Gap of an XYZ ferromagnet at its factorizing field on the checkerboard lattice

Spins ½ sit on the checkerboard lattice (each site has 4 axial bonds and 2 diagonal bonds). H sums a term h over the bonds: P + (2/3)Q on axial bonds and (1/2)P + (1/3)Q on diagonal bonds, where P projects on |↑↑⟩ − 2|↓↓⟩ and Q on the singlet. Bound the least nonzero level Δ in the limit of large tori.

All bounds are rounded outwards (lower ones down, upper ones up). The percentage width comes from the printed bounds.

In Pauli matrices, h = 5/12 − (11/30)XX′ + (1/30)YY′ + (1/12)ZZ′ − (3/20)(Z + Z′) on axial bonds and h = 5/24 − (11/60)XX′ + (1/60)YY′ + (1/24)ZZ′ − (3/40)(Z + Z′) on diagonal bonds. The two uniform products of |↑⟩ ± (√2/2)|↓⟩ have zero energy, and overlap by 1/3 per site.

Upper bounds. Call one ground state's spin 0 and the orthogonal spin 1. Then h on axial bonds gives 01 the energy 11/15 and 11 the energy 1/5, with amplitude 1/15 for 01 ↔ 10 and −√2/5 for 01 ↔ 11; h on diagonal bonds gives 01 the energy 11/30 and 11 the energy 1/10, with amplitude 1/30 for 01 ↔ 10 and −√2/10 for 01 ↔ 11. Waves of a few flips become orthogonal to both ground states on large tori. One flip spread evenly over all sites costs 4 × 4/5 + 2 × 2/5 = 4. The normalized uniform waves of one flip, two on axial bonds and two on diagonal bonds have the matrix [[4,−4/5,−√2/5], [−4/5,92/15,2√2/15], [−√2/5,2√2/15,67/10]], whose lowest level gives Δ ≤ 3.72. The best one-flip Bloch wave found gives Δ ≤ 3.47. Bloch waves of all configurations within 1 move of one flip (8 per cell, 0.04 s) give 3.45, and 99.3% of the best one's weight is on single flips. Allowing up to 4 moves gains nothing in the first 3 digits.

Lower bounds come from H² ≥ γH. In H², products of disjoint bonds are ≥ 0, and adjacent ones obey {h,h′} ≥ −c(h + h′), with c set by the worse parity sector of three spins:
axial then axial, on ↓↑↑, ↑↓↑, ↑↑↓, ↓↓↓: h + h′ = [[8,−5,0,−6], [−5,10,−5,0], [0,−5,8,−6], [−6,0,−6,24]]/15, {h,h′} = [[30,−40,61,−102], [−40,50,−40,60], [61,−40,30,−102], [−102,60,−102,288]]/225, c = 31/120
axial then diagonal, on ↓↑↑, ↑↓↑, ↑↑↓, ↓↓↓: h + h′ = [[13,−10,0,−6], [−10,15,−5,0], [0,−5,11,−12], [−6,0,−12,36]]/30, {h,h′} = [[30,−40,61,−102], [−40,50,−40,60], [61,−40,30,−102], [−102,60,−102,288]]/450, c = 0.1832 ≤ 0.184
diagonal then diagonal, on ↓↑↑, ↑↓↑, ↑↑↓, ↓↓↓: h + h′ = [[8,−5,0,−6], [−5,10,−5,0], [0,−5,8,−6], [−6,0,−6,24]]/30, {h,h′} = [[30,−40,61,−102], [−40,50,−40,60], [61,−40,30,−102], [−102,60,−102,288]]/900, c = 31/240
Also (2/3)h ≤ h² ≤ h on axial bonds and (1/3)h ≤ h² ≤ (1/2)h on diagonal bonds. So the weakest bonds, the axial ones, are left with γ = 2/3 − 4 × 0.184 − 6 × 31/120 ≈ −1.6, which proves nothing.

Knabe's argument squares the star of bonds at each site, which counts each adjacent pair once and each h² twice. The star of 6 has gap ≥ 0.358. Then the weakest bonds, the axial ones, are left with γ = 0.358 + 0.358 − 1 ≈ −0.28, which proves nothing.
The triangles of bonds have gap 13/15. Square each instead, correct the count of h², and pay c for the adjacent pairs left over. Then the weakest bonds, the axial ones, are left with γ = 2 × 13/15 − 1 − 2 × 0.184 − 4 × 31/120 ≈ −0.67, which proves nothing.

A semidefinite program instead splits H² − γH, sharing out its nearby products and each P and Q among clusters so that every cluster's operator is ≥ 0:
clusters added | shapes so far | unknown weights | Δ ≥ | seconds
three connected sites | 5 | 14 | fails (≈ −0.023) | 0.03
a site with its neighbours and all their mutual bonds | 6 | 44 | 1.14 | 0.2
loops of 3, 4 and 8 sites | 8 | 58 | 1.78 | 1
all connected sets of 4 | 23 | 198 | 1.78 | 1
all connected sets of 5 | 78 | 1101 | 2.66 | 4
Without the products of disjoint bonds, the last row would give 1.01.

So 2.66 ≤ Δ ≤ 3.45, a width of 23% of the upper bound.